Second-order perturbation theory made rigorous: a lower bound on the ¹P° energy of Pd⁴²⁺

In Pd⁴²⁺, N = 4 electrons move around a fixed nucleus of charge Z = 46. In atomic units their nonrelativistic Hamiltonian is H = Σ h_i + Σ 1/r_ij, with h = −½∇² − Z/r and the second sum over the 6 pairs. We bound E, the lowest energy with total spin S = 0, orbital angular momentum L = 1 and odd parity, in the continuum and not just in a basis set. H conserves those and the z components of S and L, so we fix them all. States and levels of H always mean those of this sector. Working is shown rounded, but the final bounds have been verified in interval arithmetic from the exact integrals. Bounds on E are rounded outwards, and the windows between them come from the printed numbers. Some other working uses unrounded values, so its last digits may not match, and a number printed as zero may only be small.

Shells and pairs
The levels of h are −Z²/2n², which is −1058 for the K shell (1s) and −264.5 for the L shell (2s and 2p). Call everything orthogonal to them external, or X. There h ≥ −Z²/18 = −117.6. The lowest occupation of the shells is K²L², with a one-electron energy of −(5/4)Z² = −2645. Its only ¹P° term comes from the configuration 1s² 2s 2p. Call it Φ. Here are the hydrogenic pair states ψ, with the mean number of pairs that Φ has in each. The last column is the squared norm of the part of ψ/r₁₂ in which both electrons are external.
pair | number | ⟨r₁₂⟩ | ⟨1/r₁₂⟩ | both external
1s² ¹S | 1 | 0.04755 | 28.75 | 405
1s2s ¹S | 1/2 | 0.1341 | 10.66 | 76.9
1s2s ³S | 3/2 | 0.1361 | 8.645 | 2.09
1s2p ¹P° | 1/2 | 0.1110 | 11.95 | 40.0
1s2p ³P° | 3/2 | 0.1170 | 10.38 | 9.27
2s2p ¹P° | 1 | 0.1462 | 8.805 | 27.1

The upper bound
Summed over the pairs, the repulsion is 28.75 + (1/2)·10.66 + (3/2)·8.645 + (1/2)·11.95 + (3/2)·10.38 + 8.805 = 77.4, so the hydrogenic state has the energy −2567.6. With Z − q in place of Z in its orbitals, it has −(5/4)(Z² − q²) + 1.683(Z − q). That is least at q = 0.673, and gives E ≤ −2568.1. Hydrogenic orbitals with the separate charges 45.7 for 1s, 44.7 for 2s and 44.2 for 2p, made orthogonal in order of n, give E ≤ −2568.5.

Floors under the other states
Bazley's inequality says that 1/r₁₂ ≥ Π(Π r₁₂ Π)⁻¹Π for any projector Π on pair states. For each pair we may choose Π according to where the other electrons are, since that commutes with everything that acts on the pair. Take Π to project on the KK, KL or LL pair states, whichever makes the number of K electrons 2. The resulting Hamiltonian conserves the occupation of the shells. With two K electrons, each pair within the K and L shells keeps a repulsion of 1/⟨r₁₂⟩. All other pairs keep nothing.

In K²LX, the K and L electrons must have spin 1/2. Of such terms, 1s² 2s ²S keeps the least repulsion, 21.03 + (1/2)·7.455 + (3/2)·7.346 = 35.8. In the same way, each other occupation that occurs in the sector has a floor under its energy.
occupation | one-electron energy ≥ | lowest term | repulsion kept | floor
K²LX | −2498.1 | 1s² 2s ²S | 35.8 | −2462.3
K²X² | −2351.1 | 1s² ¹S | 21.0 | −2330.1
KL³ | −1851.5 | – | 0 | −1851.5
KL²X | −1704.6 | – | 0 | −1704.6
KLX² | −1557.6 | – | 0 | −1557.6
L⁴ | −1058.0 | – | 0 | −1058.0
L³X | −911.1 | – | 0 | −911.1
L²X² | −764.1 | – | 0 | −764.1
Of the remaining occupations that symmetry doesn't rule out, KX³ has the lowest floor, −1410.7.
Φ itself keeps a repulsion of 59.9, for an energy of −2585.1. So far, then, E ≥ −2585.1.

Treating Φ exactly
We needn't give up any repulsion in Φ. Let μ = ⟨Φ|H|Φ⟩ = −2567.6, and let R = (H − μ)Φ be the residual. Divide the states orthogonal to Φ into parts, such that H is at least the operator that equals μ + g_c on part c, and let w_c be the squared norm of R in that part. For a state aΦ + Σ χ_c, completing the square in each χ_c gives
⟨H − μ + x⟩ ≥ x|a|² + Σ [2 Re(a⟨χ_c|R⟩) + (x + g_c)|χ_c|²] ≥ [x − Σ w_c/(x + g_c)]|a|².
So E ≥ μ − x whenever every x + g_c is positive and x ≥ Σ w_c/(x + g_c). This is the Feshbach–Schur, or Löwdin, bound. Each gap g_c is a floor less μ.

Since Φ is an eigenstate of Σ h_i, R is just the part of (Σ 1/r_ij)Φ that is orthogonal to Φ. Its weight in KLX² is (1/2)·76.9 + (3/2)·2.09 + (1/2)·40.0 + (3/2)·9.27 = 75.5. Its weight in K²LX can be estimated from the spherical mean Y(r) of the potential that an outer electron feels from the others. The external part of Y times its orbital has a squared norm of ⟨Y²⟩ less the part within K and L, which is 948.6 − 790.6 = 158 for 2s and 1030 − 887.7 = 142 for 2p. That adds up to 300 over the outer electrons, and with exchange and the other moves it is 232. Its whole squared norm is the variance σ² = 951, and the lowest gap is g = 105.3. Temple's inequality would give x = σ²/g = 9.03. Our inequality with a single part needs x(x + 105.3) = 951, or x = 8.36. But not all of R lies at the lowest floor. With one part for each occupation, x = 2.8:
part | weight w | gap g | w/(x + g)
K²LX | 232 | 105.3 | 2.1
K²X² | 27.1 | 237.5 | 0.1
KL³ | 37.7 | 716.1 | 0.1
KL²X | 153 | 863.0 | 0.2
KLX² | 75.5 | 1010 | 0.1
L⁴ | 1.23 | 1510 | 0.0
L³X | 18.6 | 1657 | 0.0
L²X² | 405 | 1803 | 0.2

Step 1
We can divide a part further by the hydrogenic shell n of its external electrons, counting the continuum as n = ∞. Beyond shell n, each has h ≥ −Z²/2(n + 1)². At each step we try separating the next shell wherever we can, as far as n = 4 for one external electron and n = 3 for two.

Fixing the angular momentum l of a lone external electron fixes the parity of the others and limits their L, which can rule out their lowest term. In each part of K²LX that isn't yet divided by l, we try separating the l with the most weight among those that would raise the floor.

The Hamiltonian H′ behind the floors discards D = H − H′ ≥ 0, whose mean in Φ is Δ = 77.4 − 59.9 = 17.5. With P = |Φ⟩⟨Φ|, our bound amounts to dropping (1 − P)D(1 − P). If we drop (1 − τP)D(1 − τP) instead, R is multiplied by τ, and Φ loses (1 − τ)²Δ. Writing s = Σ w_c/(x + g_c), the condition becomes x ≥ (1 − τ)²Δ + τ²s, which at the best τ is x ≥ sΔ/(s + Δ).

Of the seven divisions that we try, we list the best two.
try | x falls by
separate n = 3 in K²LX | 0.5
separate n = 3 in K²X² | 0.0
use the discarded repulsion | 0.4
So we separate n = 3 in K²LX. Then x = 2.3, with:
part | weight w | gap g | w/(x + g)
K²LX with n = 3 for X | 69.4 | 105.3 | 0.6
K²LX with n ≥ 4 for X | 163 | 156.7 | 1.0

Step 2
The floors don't need any repulsion in Φ. So where Π would put a pair's electron back in the L shell to make K²L², we can instead project on pairs with that electron in shell n = 3. The largest eigenvalue of r₁₂ is under 13.62/Z with a K partner and 16.81/Z with an L partner, so that shell's floor in K²LX rises by 46(2/13.62 + 1/16.81) = 9.5. But Φ then keeps only its KK repulsion, so Δ grows to 56.4.

Of the eight divisions that we try, we list the best one.
try | x falls by
separate n = 4 in K²LX | 0.1
let the n = 3 electron of K²LX feel the repulsion | 0.1
use the discarded repulsion | 0.3
So we use the discarded repulsion. Then x = 2.1, with s = 2.3.

Step 3
Of the eight divisions that we try, we list the best three.
try | x falls by
separate n = 4 in K²LX | 0.1
separate n = 3 in K²X² | 0.0
separate n = 3 in L²X² | 0.0
let the n = 3 electron of K²LX feel the repulsion | −0.1
We keep a try only if it lowers x by at least 0.2, before rounding. Here none does, so we stop.

The proof
Take x = 2.1. The lowest gap of any state is 105.3, so every x + g_c is positive, and Σ w_c/(x + g_c) = 69.353/107.41 + 162.97/158.84 + 27.150/239.61 + 37.718/718.19 + 152.94/865.14 + 75.499/1012.1 + 1.2332/1511.7 + 18.609/1658.6 + 405.39/1805.6 = 2.33. With Δ = 17.47, that makes sΔ/(s + Δ) = 2.05 ≤ x. So E ≥ μ − 2.1, with μ ≥ −2567.6.

Result
−2569.7 ≤ E ≤ −2568.5. The window of 1.2 is 1.6% of the hydrogenic state's repulsion, where Bazley's inequality alone left 16.6. For comparison, we try the hydrogenic states of four other terms, each at its best q. Two come out below our window, and the higher of those is 1s² 2s 2p ³P°. It has a repulsion of 1.624Z, so with q = 0.650 its energy is at most −2570.8. That proves that the lowest ¹P° state lies at least 1.1 above the lowest ³P° state.